Choosing moments to bound the energy of a star with 4 arms in the attractive Hubbard model

The five sites have one orbital each, and the four bonds are 1–2, 1–3, 1–4 and 1–5. The Hamiltonian is H = −t Σ hᵢⱼ + U Σ nᵢ↑nᵢ↓, where hᵢⱼ = Σσ (c†ᵢσ cⱼσ + h.c.) hops along a bond. Here t = 1 and U = −6, so energies are in units of t.

E₀ is the lowest energy of this finite lattice model with four electrons. Which of 10 families of constraints raise a lower bound on it most cheaply?

Bounds are rounded outwards (lower ones down, upper ones up, after a tiny safety margin that can shift even round values). Unless stated otherwise, gaps and percentages come from the printed numbers, and those marked ≤ are rounded up.

The one-electron levels are ±2 and 0 (three times), so four free electrons leave an open shell, with two in the three orbitals at 0, at a total of −4.00. With the interaction, the best determinant found gives E₀ ≤ −12.99672, and a numerical eigenvector of spin 0 over 100 determinants gives E₀ ≤ −13.49401. Their difference, 0.49729, serves as the correlation energy.

A ground state makes the matrix ⟨A†B⟩ positive semidefinite for A, B in any list of operators, and has ⟨A†(Σnᵢ − 4)⟩ = 0, so the least ⟨H⟩ under these conditions is a lower bound. The first list has 1, cᵢσ, nᵢ, nᵢ↑nᵢ↓, cᵢ↑cᵢ↓, the spins Sᵢ and their adjoints. Averaging over spin rotations and the 24 permutations of the sites that preserve H leaves 17 unknown moments, and the bound is −16.00001, which up to rounding is the free value plus U for two pairs. No state has the optimal moments found. They make site 1 empty, single and double with probabilities p₀ = 0.500, p₁ = 0.000 and p₂ = 0.500, for which Cauchy–Schwarz limits √(⟨h₁₂⟩² + ⟨h₁₃⟩² + ⟨h₁₄⟩² + ⟨h₁₅⟩²) to √(8p₁)(√p₀ + √p₂) = 0.00, yet they have √(1.000² + 1.000² + 1.000² + 1.000²) = 2.00.

At site 1 the equations of motion are
  [c₁↑, H] = −c₂↑ − c₃↑ − c₄↑ − c₅↑ − 6n₁↓c₁↑,
  [n₁↓c₁↑, H] = −6n₁↓c₁↑ − (n₁↓c₂↑ − S⁻₁c₂↓ + c†₂↓c₁↑c₁↓) − (n₁↓c₃↑ − S⁻₁c₃↓ + c†₃↓c₁↑c₁↓) − (n₁↓c₄↑ − S⁻₁c₄↓ + c†₄↓c₁↑c₁↓) − (n₁↓c₅↑ − S⁻₁c₅↓ + c†₅↓c₁↑c₁↓).
They suggest some of these 10 candidates, each taken together with adjoints, spin-rotated images and i ↔ j:
- Hubbard operators: nᵢ↓cᵢ↑ on the 5 sites
- bond hops: c†ᵢσ cⱼσ′ on the 4 bonds
- spin-dressed electrons: Sᶻᵢcⱼ↑ + S⁻ᵢcⱼ↓ on the 4 bonds
- pair-dressed holes: c†ⱼ↓cᵢ↑cᵢ↓ on the 4 bonds
- electron triples: cᵢ↑cᵢ↓cⱼ↑ on the 4 bonds
- exchange operators: Sᵢ·Sⱼ on the 4 bonds
- distant charge dressings: nᵢcₖ↑ on the 6 pairs i, k two bonds apart
- distant pair dressings: c†ₖ↓cᵢ↑cᵢ↓ on the 6 pairs i, k two bonds apart
- two-site density matrices: ρ ⪰ 0 on the 4 bonds
- four-site density matrices: ρ ⪰ 0 on the 4 connected sets of four

Each round tries every candidate left. The table gives the share of the remaining gap that it closes, and in brackets the moments that it adds. Of those that close at least 2% and a third of the round's largest share, the best per added moment is kept. A row ends when its family is kept. We stop after four rounds. Figures for sets whose bounds aren't printed use unrounded values.

candidate | round 1 | round 2 | round 3 | round 4
Hubbard operators | 82% (5) | 68% (2)
bond hops | 92% (8) | 92% (6) | 74% (6)
spin-dressed electrons | 48% (8) | 0% (5) | 27% (7) | 13% (5)
pair-dressed holes | 0% (7) | 30% (5) | 54% (7) | 15% (5)
electron triples | 0% (7) | 0% (5) | 0% (5) | 0% (4)
exchange operators | 0% (3) | 0% (3) | 0% (3) | 0% (4)
distant charge dressings | 0% (8) | 0% (8) | 0% (7) | 0% (6)
distant pair dressings | 0% (7) | 0% (7) | 0% (8) | 0% (8)
two-site density matrices | 73% (3)
four-site density matrices | 99% (195) | 97% (192) | 96% (190) | >99.9% (184)

round | added | moments | largest block | seconds for the kept set | E₀ ≥ | gap/correlation energy
1 | two-site density matrices | 20 | 4 | 0.04 | −14.16153 | 134%
2 | Hubbard operators | 22 | 4 | 0.03 | −13.70677 | 43%
3 | bond hops | 28 | 6 | 0.04 | −13.54993 | 11%
4 | four-site density matrices | 212 | 20 | 0.3 | −13.49402 | ≤0.01%

The pair-dressed holes work together with the two-site density matrices: they raise the bound by under 0.001 in round 1, but by 0.198 in round 2. Once the two-site density matrices are in, the gain from Hubbard operators falls from 2.049 to 0.45476.

Here are some uncertified moments of the optima found, beside the symmetry-averaged trial state's. Some spin correlations are left out.

moment | round 1 | round 2 | round 4 | trial state
⟨n₁⟩ | 1.170 | 1.090 | 1.154 | 1.154
⟨n₂⟩ | 0.708 | 0.727 | 0.712 | 0.712
⟨n₁↑n₁↓⟩ | 0.518 | 0.464 | 0.488 | 0.488
⟨n₂↑n₂↓⟩ | 0.302 | 0.333 | 0.329 | 0.329
⟨h₁₂⟩ | 0.952 | 0.733 | 0.671 | 0.671
⟨S₁·S₂⟩ | – | – | −0.034 | −0.034

The mean occupations per one-electron orbital, each rounded on its own, are:

level | round 1 | round 2 | round 4 | trial state
−2.000 | 1.955 | 1.686 | 1.645 | 1.645
0.000 | 0.664 | 0.698 | 0.684 | 0.684
2.000 | 0.052 | 0.220 | 0.304 | 0.304

With the multipliers checked in interval arithmetic, the families kept give −13.49402 ≤ E₀ ≤ −13.49401. For other values of U, here is the bracket with the first list and Hubbard operators, and the share of it that one more family closes.

U | −8 | −2 | 1 | 2 | 4 | 8 | 16
E₀ ≤ | −17.173 | −6.808 | −3.533 | −3.213 | −2.828 | −2.489 | −2.264
E₀ ≥ | −17.610 | −7.105 | −3.697 | −3.446 | −3.096 | −2.841 | −2.712
bond hops | 64% | 36% | 30% | 31% | 32% | 34% | 19%
spin-dressed electrons | 13% | 18% | 73% | 77% | 85% | 95% | 93%
pair-dressed holes | 74% | 73% | 17% | 21% | 29% | 47% | 27%
electron triples | 0% | 0% | 0% | 0% | 0% | 22% | 63%
exchange operators | 0% | 0% | 0% | 0% | 0% | 0% | 0%
distant charge dressings | 16% | 47% | 10% | 12% | 10% | 5% | 2%
distant pair dressings | 5% | 16% | 1% | 1% | 1% | 1% | 0.2%
two-site density matrices | 55% | 48% | 35% | 32% | 25% | 52% | 78%
four-site density matrices | 99% | 98% | 84% | 89% | 92% | 96% | 98%